Ground state of a quantum tree with eight Dirichlet ends

The wires are AB, AD, BC, CE, EF, FG, GH, GJ, HI, IK, JL, KM, KN, AO, BO, CO, EO, FO, HO, IO, JO of length 1. On each, the Hamiltonian is −d²/dx². At an end marked O, ψ = 0. At the vertices A to N, ψ is continuous and its outgoing slopes add up to zero. Bound the lowest level λ₁.

Bounds are rounded outwards (lower ones down, upper ones up), and the tabulated energies are rounded up. Gaps come from the printed bounds.

The total length is 21, and cutting AD, IK, JL, KM or KN would isolate a part from O, so rearrangement onto an interval with one free end gives λ₁ ≥ π²/1764 ≥ 0.00559.

The torsion function w solves −w″ = 1. Its vertex values, named after the vertices, obey Σ(own − neighbour's)/ℓ = Σℓ/2, summed over a vertex's wires, of lengths ℓ:

6A − 2B − 2D = 3
−2A + 6B − 2C = 3
−2B + 6C − 2E = 3
−2A + 2D = 1
−2C + 6E − 2F = 3
−2E + 6F − 2G = 3
−2F + 6G − 2H − 2J = 3
−2G + 6H − 2I = 3
−2H + 6I − 2K = 3
−2G + 6J − 2L = 3
−2I + 6K − 2M − 2N = 3
−2J + 2L = 1
−2K + 2M = 1
−2K + 2N = 1

So (A, B, C, D, E, F, G, H, I, J, K, L, M, N) = (507, 458, 450, 646, 475, 558, 782, 702, 907, 669, 1602, 808, 1741, 1741)/278.

wire | ℓ | w, with x from the first end | maximum | ∫w | ∫w²
AB | 1 | 507/278 + 45x/139 − x²/2 | 1.876 at x = 45/139 | 1.819 | 3.313
AD | 1 | 507/278 + x − x²/2 | 2.324 at D | 2.157 | 4.675
BC | 1 | 229/139 + 131x/278 − x²/2 | 1.759 at x = 131/278 | 1.716 | 2.948
CE | 1 | 225/139 + 82x/139 − x²/2 | 1.793 at x = 82/139 | 1.747 | 3.054
EF | 1 | 475/278 + 111x/139 − x²/2 | 2.027 at x = 111/139 | 1.941 | 3.777
FG | 1 | 279/139 + 363x/278 − x²/2 | 2.813 at G | 2.493 | 6.273
GH | 1 | 391/139 + 59x/278 − x²/2 | 2.835 at x = 59/278 | 2.752 | 7.584
GJ | 1 | 391/139 + 13x/139 − x²/2 | 2.817 at x = 13/139 | 2.693 | 7.268
HI | 1 | 351/139 + 172x/139 − x²/2 | 3.263 at I | 2.977 | 8.911
IK | 1 | 907/278 + 3x − x²/2 | 5.763 at K | 4.596 | 21.645
JL | 1 | 669/278 + x − x²/2 | 2.906 at L | 2.740 | 7.529
KM | 1 | 801/139 + x − x²/2 | 6.263 at M | 6.096 | 37.183
KN | 1 | 801/139 + x − x²/2 | 6.263 at N | 6.096 | 37.183
AO | 1 | 507/278 − 184x/139 − x²/2 | 1.824 at A | 0.995 | 1.269
BO | 1 | 229/139 − 319x/278 − x²/2 | 1.647 at B | 0.907 | 1.050
CO | 1 | 225/139 − 311x/278 − x²/2 | 1.619 at C | 0.893 | 1.017
EO | 1 | 475/278 − 168x/139 − x²/2 | 1.709 at E | 0.938 | 1.124
FO | 1 | 279/139 − 419x/278 − x²/2 | 2.007 at F | 1.087 | 1.519
HO | 1 | 351/139 − 563x/278 − x²/2 | 2.525 at H | 1.346 | 2.344
IO | 1 | 907/278 − 384x/139 − x²/2 | 3.263 at I | 1.715 | 3.828
JO | 1 | 669/278 − 265x/139 − x²/2 | 2.406 at J | 1.287 | 2.139

For a positive function, the least value of −w″/w is a lower bound (Barta), so λ₁ ≥ 1/max w ≥ 0.1596. As a trial state, w gives λ₁ ≤ ∫w/∫w² ≈ 48.991/165.63, at most 0.2958.

Grounding one more vertex (ψ = 0 there) gives a lowest level of at most λ₂. The new torsion function peaks at 6.259 for A, 6.253 for B, 287/46 for C, 6.261 for D, 6.198 for E, 85/14 for F, 57/10 for G, 5 for H, 3 for I, 6.046 for J, 2.700 for K, 6.160 for L, 2.768 for M and 2.768 for N. With K grounded it has A = 4515/2482, B = 2033/1241, C = 1980/1241, D = 2878/1241, E = 4091/2482, F = 135/73, G = 2978/1241, H = 4095/2482, I = 1303/1241, J = 2730/1241, L = 6701/2482, M = 1/2, N = 1/2 and peaks at L, so Barta gives λ₂ ≥ 0.370.

The energy of w is 48.991/165.63 ≈ 0.2958, and its variance is 21/165.63 − 0.2958² ≈ 0.0393. Temple's bound is 0.2958 − 0.0393/(0.37 − 0.2958), which leaves nothing. Each further step solves −v″ = w and replaces w by v. The table gives its energy and variance, and Temple's bound both with λ₂ ≥ 0.37 and with λ₂ ≥ 0.529, which an exact count of levels proves.

step | upper | variance | lower, with 0.37 | with 0.529 | smaller gap/upper | time so far
1 | 0.2958 | 0.0393 | no bound | 0.1272 | 57% | <1 ms
2 | 0.22723 | 0.00485 | 0.1932 | 0.2111 | 7.1% | 3 ms
3 | 0.21473 | 0.000768 | 0.2097 | 0.2122 | 1.2% | 6 ms
4 | 0.212755 | 0.00012 | 0.21199 | 0.21237 | 0.18% | 10 ms

With the bound on λ₂ at 2.49 times the last energy, this converges slowly. On a wire of length ℓ, a solution of energy k² is fixed by its end values, which allows an exact count. The number of levels below k² is Σ⌊kℓ/π⌋ plus the number of negative Gaussian pivots of the vertex matrix with diagonal Σ cot kℓ and off-diagonals −1/sin kℓ.

Here every kℓ is below π, so only the pivots count.

k | pivots, A to N | count
0.4608 | 6.04, 5.21, 5.07, 1.02, 5.02, 5.04, 5.04, 5.04, 5.04, 4.80, 5.03, 0.959, 1.01, 0.00029 | 0
0.4609 | 6.04, 5.20, 5.07, 1.02, 5.02, 5.03, 5.04, 5.04, 5.04, 4.80, 5.03, 0.958, 1.01, −0.00022 | 1

The count alone gives 0.212336 ≤ λ₁ ≤ 0.212429. The iteration's best lower bound is sharper, so in all 0.21237 ≤ λ₁ ≤ 0.212429.